Bounding an observable with 2-RDM conditions: 8 electrons in 6 orbitals of the molecule C#CS with its C2–S bond stretched to 2.25 Å

The molecule C₂H₂S (SMILES C#CS, with its heavy atoms numbered from the left), with its C2–S bond stretched from 1.69 to 2.25 Å. It lies in the xy plane. Bond lengths in Å: C1–C2 1.20. We keep 8 electrons in 6 localized RHF/cc-pVDZ orbitals, and freeze the other 22. Filled in the mean field: 1 = s(S), 2 = pz(S), 3 = σ(C2–S), 4 = π(C1–C2). Empty: 5 = σ*(C2–S), 6 = π*(C1–C2).

H = Σ h_pq E_pq + ½ Σ (pq|rs)(E_pq E_rs − δ_qr E_ps), where E_pq = a_p†a_q + b_p†b_q, and a and b annihilate up and down electrons. Our bounds are for this finite model, defined by these rounded integrals, with h_pq = h_qp, (pq|rs) = (qp|rs) = (rs|pq) and all others zero. Repulsion integrals under 3 were replaced by their mean field. All energies are in millihartree.
h11 = −3159, h22 = −2733, h33 = −3018, h44 = −2236, h55 = −2722, h66 = −1932, h13 = −167, h14 = 21, h15 = 148, h16 = 22, h34 = 15, h35 = 52, h36 = −13, h45 = −5, h46 = 314, h56 = 6
(11|11) = 575, (11|22) = 464, (11|33) = 331, (11|44) = 173, (11|55) = 390, (11|66) = 180, (22|22) = 471, (22|33) = 332, (22|44) = 180, (22|55) = 366, (22|66) = 186, (33|33) = 515, (33|44) = 328, (33|55) = 465, (33|66) = 355, (44|44) = 480, (44|55) = 300, (44|66) = 485, (55|55) = 465, (55|66) = 323, (66|66) = 518
(12|12) = 88, (13|13) = 26, (15|15) = 56, (23|23) = 14, (25|25) = 18, (34|34) = 16, (35|35) = 141, (36|36) = 28, (45|45) = 11, (46|46) = 135, (56|56) = 20
(11|13) = −3, (11|15) = 12, (11|16) = −15, (11|34) = −7, (11|35) = −102, (11|36) = 7, (11|45) = 4, (11|46) = −33, (22|13) = 10, (22|15) = −8, (22|16) = −8, (22|35) = −83, (22|45) = 3, (22|46) = −35, (33|13) = 34, (33|14) = −5, (33|15) = −53, (33|35) = 70, (33|46) = −99, (33|56) = 3, (44|13) = 8, (44|15) = −28, (44|16) = 7, (44|35) = 105, (44|45) = −5, (55|13) = 18, (55|14) = −3, (55|15) = −29, (55|35) = 30, (55|36) = 3, (55|46) = −88, (55|56) = 4, (66|13) = 8, (66|15) = −30, (66|16) = 8, (66|35) = 120, (66|45) = −5
(12|23) = 10, (12|25) = −10, (13|15) = −36, (13|34) = −3, (13|35) = −6, (13|36) = 3, (13|46) = −3, (14|15) = 3, (14|46) = 4, (15|35) = −9, (15|46) = 10, (16|35) = 6, (23|25) = −14, (34|35) = 3, (34|36) = −20, (34|45) = 12, (34|56) = −16, (35|46) = −45, (36|45) = −15, (36|56) = 23, (45|56) = −14

We want two-sided bounds on A = d3, the probability that σ(C2–S) is doubly occupied, in the lowest singlet. Which conditions matter for it? The variational 2-RDM (two-electron reduced density matrix) lower bound, or bootstrap, is a semidefinite program. Its unknowns are the one- and two-body moments (expectation values), and it minimizes ⟨H⟩ under conditions that the true state meets. The moments that it finds, the minimizer, need not be those of any state. They can be taken real, and averaged over spin rotations and the changes of orbitals' signs that leave H unchanged. We start with the sum rules ⟨N⟩ = 8, ⟨E_pq N⟩ = 8⟨E_pq⟩ and ⟨S²⟩ = 0, and with ⟨O†O⟩ ≥ 0 for every O that removes two electrons (the P condition), adds two (Q) or moves one (G). To bound A, we minimize ⟨A⟩ or ⟨−A⟩ instead, with the ceiling ⟨H⟩ ≤ −13364.83, which is just above the energy of CI in the configurations 222200, 220220, 222002, 221111, 121220, 022220, 220022, 202220, 221210, 122111, 220202 and 121022. We build several such CI states with the help of the exact eigenvector, and pick one with a small error. At each step we try further conditions, going on to larger ones, up to a limit, if none gains much. We shortlist them by their results, and from that list keep the cheapest that narrows the range at least nine tenths as much as the best. Tables also give the gain in the energy bound.

For orbital 1, say, α1 = a1†a1, β1 = b1†b1, α1′ = 1 − α1, n1 = E11, m1 = 2 − n1, S1 is its spin, and z1, s1 and d1 project on zero, single and double occupation. A configuration lists the number of electrons in each orbital. We compare with a trial state, here the lowest singlet eigenvector, at −13365.330. Its main configurations, with their weights rounded down, are 222200 92.9%, 220220 3.2%, 222002 2.5%, 221111 0.63%, 121220 0.23%, 022220 0.14%. Numbers are computed in floating point unless they are called proved. Proved bounds are rounded outwards. Unproved energies and gains can be off by 1 in their last digit, as we round them so that they add up. Working uses the printed numbers, an expectation value given without working uses the unrounded moments, and a 0 may be a small number rounded.

The trial state has ⟨A⟩ = 0.9568. Adding λA to H, made Hermitian, would change its energy by λ⟨A⟩ − ½χλ² to second order, with χ = 0.118 per hartree. So actual states with a small extra energy g can shift ⟨A⟩ by about √(2χg). P, Q and G bound the energy by −13368.211, which is g = 3.381 below the ceiling, and that suggests a range of ±0.0282. Diagonalizing H + λA for all λ shows that actual singlet states within that g shift it by −0.0330 and +0.0236 at most.

Step 1. The range is 0.9258 to 0.9802, a width of 0.0544. We always look at the end that is further from the trial state's value. Here that is the lower end, the minimizer of ⟨A⟩. We show a few of the moments, rounded, in units of 10⁻⁴. We mostly pick ones that differ a lot from the trial state's, or that A or a test below depends on.
moment | meaning | trial state | minimizer
d3 | σ(C2–S) doubly occupied | 9568 | 9258
d6 | π*(C1–C2) doubly occupied | 266 | 321
m3 | holes in σ(C2–S) | 771 | 1361
n5 | electrons in σ*(C2–S) | 838 | 1466
S5·S6 | spin correlation of σ*(C2–S) and π*(C1–C2) | −49 | −46
E53 | an electron from σ(C2–S) to σ*(C2–S) | −218 | −368
E53² | a pair from σ(C2–S) to σ*(C2–S) | −3584 | −4716
Against the trial state, the minimizer changes the terms of H that move no electrons by +27.62. Among the others, it saves most on moving a pair from σ(C2–S) to σ*(C2–S) (−15.96).
With K = n5 + n6 electrons excited, ⟨K(K − 1)⟩/⟨K⟩ would be 1 for double excitations alone. It is 1.07 in the trial state and 1.26 in the minimizer, whose excitations come in larger bunches.

In the first two steps we search separately for broken equations ⟨[H, E_pq]⟩ = 0, and may reserve a numbered test for one of them, even if other kinds of test promise more. To find the other numbered tests, we scan thousands of simple inequalities at the minimizer, and pick a few that it breaks, favouring short ones with a large estimated gain.

(1) An eigenstate's energy doesn't change to first order when σ(C2–S) is rotated into σ*(C2–S), so ⟨[H, E53]⟩ = 0. We write out the commutator's largest terms, with the moments as plain numbers, and add the others last.
⟨[H, E53]⟩ = ⟨629 E53 − 40 E53² + 217 n6 − 198 m4 − 70 m3 + 140 z3 + 20 m3n5 + …⟩ = 629(−0.0368) − 40(−0.4716) + 217(0.0692) − 198(0.0694) − 70(0.1361) + 140(0.0619) + 20(0.2645) + (−10.58) ≈ −9.16, which is impossible.

(2) An odd number of electrons in σ*(C2–S) leaves a net spin. With Y = n5 − 1 and T = S5 + 2 S6, Y + 2Tz is odd, so its square is at least 1, and averaging over rotations gives 3Y² + 4T² ≥ 3.
⟨Y²⟩ = ⟨1 − n5 + 2 d5⟩ = 10000 − 1466 + 2(686) = 9906
⟨T²⟩ = ⟨¾ s5 + 3 s6 + 4 S5·S6⟩ = ¾(93) + 3(50) + 4(−46) ≈ 36
⟨3Y² + 4T² − 3⟩ = 3(9906) + 4(36) − 30000 = −138, which is impossible. The trial state gives 53.

(3) The spin of σ(C2–S) can couple to π*(C1–C2) only while that holds one electron, and S3·S6 is −¾ in a singlet and ¼ in a triplet. So S3·S6 ≤ ¼ s6.
⟨¼ s6 − S3·S6⟩ = ¼(50) − 22 = −9.5, which is impossible. The trial state gives 10.5.

Erdahl's T1 condition is ⟨O†O + OO†⟩ ≥ 0 for any sum O of products of three annihilators. The three-body terms cancel. T2 is like T1, but for products of a creator followed by two annihilators. Braces limit O to some orbitals. Three sets in braces give the orbitals for each of O's three factors. Doublet or quartet limits O to that spin. We can ask that a few orbitals have a positive reduced density matrix, with only the electron numbers and spins that the other orbitals can complete. Its higher moments are new unknowns, shared with any other condition on those orbitals. The Brillouin conditions are ⟨[H, E_pq]⟩ = 0, which holds in any eigenstate.
A condition's cost is its number of Lagrange multipliers: one for an equation or inequality, and r(r + 1)/2 for each spin block with r rows, which makes 2034 for P, Q and G.
To search for good orbitals for a type of condition, we estimate the gains of many choices for the end that we look at, solve with up to three of the most promising, and list the best for that end. Other candidates may just take the orbitals of a numbered test. In all we solve with 13 conditions, and list 9.
condition | cost | energy gain | least ⟨A⟩ | greatest ⟨A⟩ | width
(2) alone | 1 | 0.000 | 0.9261 | 0.9802 | 0.0541
(3) alone | 1 | 0.122 | 0.9260 | 0.9799 | 0.0539
(1) alone | 1 | 0.000 | 0.9260 | 0.9801 | 0.0541
density matrix of {5,6} | 15 | 0.000 | 0.9261 | 0.9802 | 0.0541
density matrix of {3,6} | 15 | 0.124 | 0.9260 | 0.9799 | 0.0539
Brillouin conditions | 15 | 0.000 | 0.9261 | 0.9801 | 0.0540
T1 on {3,4,6} | 37 | 0.412 | 0.9278 | 0.9791 | 0.0513
T1 on {4}{4,6}{1,3,5} | 51 | 1.144 | 0.9304 | 0.9765 | 0.0461
doublet T2 on {4,6}†{3,5}{4,6} | 136 | 1.361 | 0.9318 | 0.9763 | 0.0445
The Brillouin conditions close 0% of the energy gap, and 1% of the range. We keep doublet T2 on {4,6}†{3,5}{4,6}.

Step 2. We look at the lower end, the minimizer of ⟨A⟩.
moment | meaning | trial state | minimizer
d3 | σ(C2–S) doubly occupied | 9568 | 9318
n5 | electrons in σ*(C2–S) | 838 | 1294
m4n6 | holes in π(C1–C2) times electrons in π*(C1–C2) | 1125 | 1227
n5n6 | electrons in σ*(C2–S) times electrons in π*(C1–C2) | 122 | 241
E53² | a pair from σ(C2–S) to σ*(C2–S) | −3584 | −4343

(4) This tests the amplitude for moving two electrons from σ(C2–S) and σ*(C2–S) to π(C1–C2) and π*(C1–C2) with the T2 operators u = b5†a4a6, v = b6†a3a6 and w = b4†a4a5, writing (u,v) for ⟨u†v + vu†⟩.
(u,u) = ⟨α4β5′α6 + α4′β5α6′⟩ = ⟨½ n6 + ¼ m4n5 − ¼ m4n6 − ¼ n5n6 + ⅓ S4·S5 + ⅓ S4·S6 + ⅓ S5·S6⟩ = ½(678) + ¼(234) − ¼(1227) − ¼(241) + ⅓(4) + ⅓(−9) + ⅓(−90) ≈ −1.2, which is already impossible
(v,v) = ⟨α3α6β6′ + α3′α6′β6⟩ = ⟨½ n6 − d6 + ⅔ S3·S6⟩ = ½(678) − 279 + ⅔(9) = 66
(w,w) = ⟨α4β4′α5 + α4′β4α5′⟩ = ⟨½ m4 − z4 + ⅔ S4·S5⟩ = ½(676) − 274 + ⅔(4) ≈ 67
(u,v) = ⟨−a4†b6†b5a3⟩ = ⟨−⅓ E43E65 − ⅙ E63E45⟩ = −⅓(117) − ⅙(−44) ≈ −32
(u,w) = ⟨−a5†b5†b4a6⟩ = ⟨−½ E54E56⟩ = −½(19) = −9.5
(v,w) = 0
For O = 8u + 3v + w, (O,O) = 64(−1.2) + 9(66) + 67 + 48(−32) + 16(−9.5) + 6(0) ≈ −1104, which is impossible. The trial state gives 103.

T2′ extends T2 by letting each of its two squares add its own single annihilators, on any of the same orbitals, to O.
(5) This tests the amplitude for moving a pair from σ*(C2–S) to π*(C1–C2) with the T2′ operators u = n6a5, v = m4a5 and w = E56a6.
(u,u) = ⟨n6 + 2 d6⟩ = 678 + 2(279) = 1236
(v,v) = ⟨m4 + 2 z4⟩ = 676 + 2(274) = 1224
(w,w) = ⟨½ n5 + d6 − ½ n5n6⟩ = ½(1294) + 279 − ½(241) = 805.5
(u,v) = ⟨m4n6⟩ = 1227
(u,w) = ⟨−E65²⟩ = −221
(v,w) = 0
For O = 5u − 5v + w, (O,O) = 25(1236) + 25(1224) + 805.5 − 50(1227) + 10(−221) − 10(0) = −1254.5, which is impossible. The trial state gives 151.

We solve with 12 conditions, and list 8.
condition | cost | energy gain | least ⟨A⟩ | greatest ⟨A⟩ | width
(4) alone | 1 | 0.237 | 0.9337 | 0.9754 | 0.0417
(5) alone | 1 | 0.271 | 0.9338 | 0.9756 | 0.0418
(4) with any coefficients | 6 | 0.274 | 0.9339 | 0.9752 | 0.0413
density matrix of {5,6} | 15 | 0.007 | 0.9318 | 0.9762 | 0.0444
Brillouin conditions | 15 | 0.004 | 0.9320 | 0.9762 | 0.0442
quartet T1 on {1,2,3,4,5} | 55 | 0.000 | 0.9318 | 0.9763 | 0.0445
density matrices of {3,4,6} and {4,5,6} | 182 | 0.661 | 0.9360 | 0.9724 | 0.0364
doublet T2 on {3,4,5,6}†{4}{4,5,6} | 210 | 0.419 | 0.9343 | 0.9747 | 0.0404
We keep the density matrices of {3,4,6} and {4,5,6}.

Step 3. We look at the lower end, the minimizer of ⟨A⟩.
moment | meaning | trial state | minimizer
d3 | σ(C2–S) doubly occupied | 9568 | 9360
m3 | holes in σ(C2–S) | 771 | 1122
n5 | electrons in σ*(C2–S) | 838 | 1210
m3n5 | holes in σ(C2–S) times electrons in σ*(C2–S) | 1465 | 2122
E53² | a pair from σ(C2–S) to σ*(C2–S) | −3584 | −4228

(6) This tests the amplitude for moving two electrons from σ(C2–S) and σ*(C2–S) to π(C1–C2) and π*(C1–C2) with the T1 operators u = a4a6b6, v = b3a5a6 and w = a3b5a6.
(u,u) = ⟨α4α6β6 + α4′α6′β6′⟩ = ⟨½ m4 + d6 − ½ m4n6⟩ = 4
(v,v) = ⟨β3α5α6 + β3′α5′α6′⟩ = ⟨½ m3 − ¼ m3n5 − ¼ m3n6 + ¼ n5n6 − ⅓ S3·S5 − ⅓ S3·S6 + ⅓ S5·S6⟩ = 6
(w,w) = ⟨α3β5α6 + α3′β5′α6′⟩ = ⟨½ m3 − ¼ m3n5 − ¼ m3n6 + ¼ n5n6 − ⅓ S3·S5 + ⅓ S3·S6 − ⅓ S5·S6⟩ = 68
(u,v) = ⟨a4†b6†b3a5⟩ = ⟨⅙ E43E65 + ⅓ E63E45⟩ = 11
(u,w) = ⟨−a4†b6†b5a3⟩ = ⟨−⅓ E43E65 − ⅙ E63E45⟩ = −25
(v,w) = ⟨−a3†b5†b3a5⟩ = ⟨⅔ S3·S5⟩ = −10
For O = 4u − 2v + w, (O,O) = 16(4) + 4(6) + 68 − 16(11) + 8(−25) − 4(−10) = −180, which is impossible. The trial state gives 36.

We solve with 23 conditions, and list 10. From a long list like this one we also drop some at random, but never the best of all for that end.
condition | cost | energy gain | least ⟨A⟩ | greatest ⟨A⟩ | width
Brillouin conditions | 15 | 0.011 | 0.9363 | 0.9722 | 0.0359
T1 on {6}{3,4}{5,6} | 24 | 0.028 | 0.9365 | 0.9723 | 0.0358
T2 on {1,2} | 39 | 0.000 | 0.9360 | 0.9724 | 0.0364
T1 on {3,6}{5,6}{3,4,6} | 101 | 0.062 | 0.9370 | 0.9722 | 0.0352
T1 on {3,4,5,6} | 220 | 0.177 | 0.9385 | 0.9719 | 0.0334
T2 on {3,5,6}†{4,6}{4,5,6} | 345 | 0.137 | 0.9379 | 0.9719 | 0.0340
density matrices of {1,2,3}, {1,3,4}, {3,4,5} and {3,5,6} | 364 | 0.102 | 0.9368 | 0.9716 | 0.0348
T2 on {3,5,6} | 423 | 0.006 | 0.9361 | 0.9724 | 0.0363
quartet T2 on {1,3,4,6}†{1,4,5,6}{3,4,5,6} | 820 | 0.486 | 0.9406 | 0.9694 | 0.0288
T1 on {1,3,4,5,6} | 875 | 0.315 | 0.9398 | 0.9712 | 0.0314
We keep quartet T2 on {1,3,4,6}†{1,4,5,6}{3,4,5,6}.

For comparison, we add whole conditions to P, Q and G in place of ours.
condition | cost | energy gap | width | width with the Brillouin conditions too
all of T1 | 2695 | 0.473 | 0.0305 | 0.0303
all of T2′ | 30201 | 0.047 | 0.0228 | 0.0226

For the conditions that we kept, the Lagrange multipliers write A and −A as constants plus terms with nonnegative expectation values (sum-of-squares certificates, too long to print). Rounding them and the trial state, checking in exact arithmetic and rounding the result outwards proves 0.9405 ≤ ⟨A⟩ ≤ 0.9694.